The Neumann gap of a polyomino of 14 squares

· · · A · ·
B C D E F G
H I J · K ·
· · L M N ·

With ∂ψ/∂n = 0 on the boundary of these 14 unit squares, the continuum −∇² has λ₁ = 0. Bound λ₂. Where is its eigenfunction steepest?

Bounds are rounded outwards (lower ones down, upper ones up). Widths come from the printed bounds.

Let m be the mean of ψ on a square. Over adjacent pairs, Σ(m − m′)² ≤ ∫|∇ψ|², and the variance within the squares is at most ∫|∇ψ|²/π². Adding the variances between and within them gives 1/λ₂ ≤ 1/a + 1/π², where a is the gap of the squares' graph Laplacian.

Dropping HI, IJ and MN leaves a tree. Join every pair of squares by its path. By Cauchy–Schwarz, 14/a is at most the largest total length of the paths through one link.

link | smaller side | sizes | each side's summed distances to it | total length
DE | AEFGKN | 6, 8 | 9, 14 | 6×8 + 8×9 + 6×14 = 204
EF | FGKN | 4, 10 | 4, 23 | 4×10 + 10×4 + 4×23 = 172
CD | BCHI | 4, 10 | 4, 21 | 4×10 + 10×4 + 4×21 = 164
DJ | JLM | 3, 11 | 3, 23 | 3×11 + 11×3 + 3×23 = 135
FK | KN | 2, 12 | 1, 34 | 2×12 + 12×1 + 2×34 = 104
JL | LM | 2, 12 | 1, 34 | 2×12 + 12×1 + 2×34 = 104
BC | BH | 2, 12 | 1, 32 | 2×12 + 12×1 + 2×32 = 100
KN | N | 1, 13 | 0, 46 | 13 + 46 = 59
LM | M | 1, 13 | 0, 46 | 13 + 46 = 59
BH | H | 1, 13 | 0, 44 | 13 + 44 = 57
FG | G | 1, 13 | 0, 36 | 13 + 36 = 49
CI | I | 1, 13 | 0, 34 | 13 + 34 = 47
AE | A | 1, 13 | 0, 30 | 13 + 30 = 43

So a ≥ 7/102 and λ₂ ≥ 0.0681. The full Laplacian has the diagonal (1, 2, 3, 3, 3, 3, 1, 2, 3, 3, 2, 2, 2, 2). With 0.233 taken off it, the pivots are 0.767, 1.77, 2.20, 2.31, 1.03, 1.80, 0.210, 0.991, 0.218, −12.9, 0.839, 1.54, 1.12, 0.0080. Only J's is negative, so a > 0.233 and λ₂ ≥ 0.227. From above, try a bilinear ψ with these corner values:

  ·   ·   ·  −9  −8   ·   ·
 24  21  12  −4 −11 −21 −24
 24  20  11   2 −14 −19 −24
 24  20   8   1 −13 −15   ·
  ·   ·   2  −2 −10 −14   ·

Summed from A to N, ∫|∇ψ|² = (124 + 76 + 492 + 1024 + 888 + 364 + 106 + 96 + 684 + 412 + 120 + 312 + 762 + 82)/6 = 2771/3, ∫ψ² = (2350 + 17860 + 9462 + 1492 + 2064 + 9682 + 17476 + 17472 + 8172 + 1294 + 8430 + 336 + 1668 + 6124)/36 = 51941/18 and ∫ψ = 3/4. Without its mean, ψ gives λ₂ ≤ 0.321. On triangles of diameter h, Crouzeix–Raviart elements with Liu's correction, and conforming linear ones, give these lower and upper bounds:

h | edges | lower | upper | width/upper | time
1 | 96 | 0.254 | 0.324 | 22% | 6 ms
1/2 | 360 | 0.272 | 0.300 | 9.3% | 10 ms
1/4 | 1392 | 0.280 | 0.291 | 3.8% | 20 ms
1/8 | 5472 | 0.2832 | 0.2875 | 1.5% | 0.1 s (also bounding λ₃ to λ₆)

As the last mesh also gives λ₃ ≥ 0.570, the level is simple. An accurate trial state spends these percentages of its kinetic energy in each square, uncertified:

 ·  ·  ·  2  ·  ·
 1  9 18 18  7  2
 2 10  9  ·  2  ·
 ·  ·  7 11  2  ·

D, E and M take 47% of it, on 21% of the area.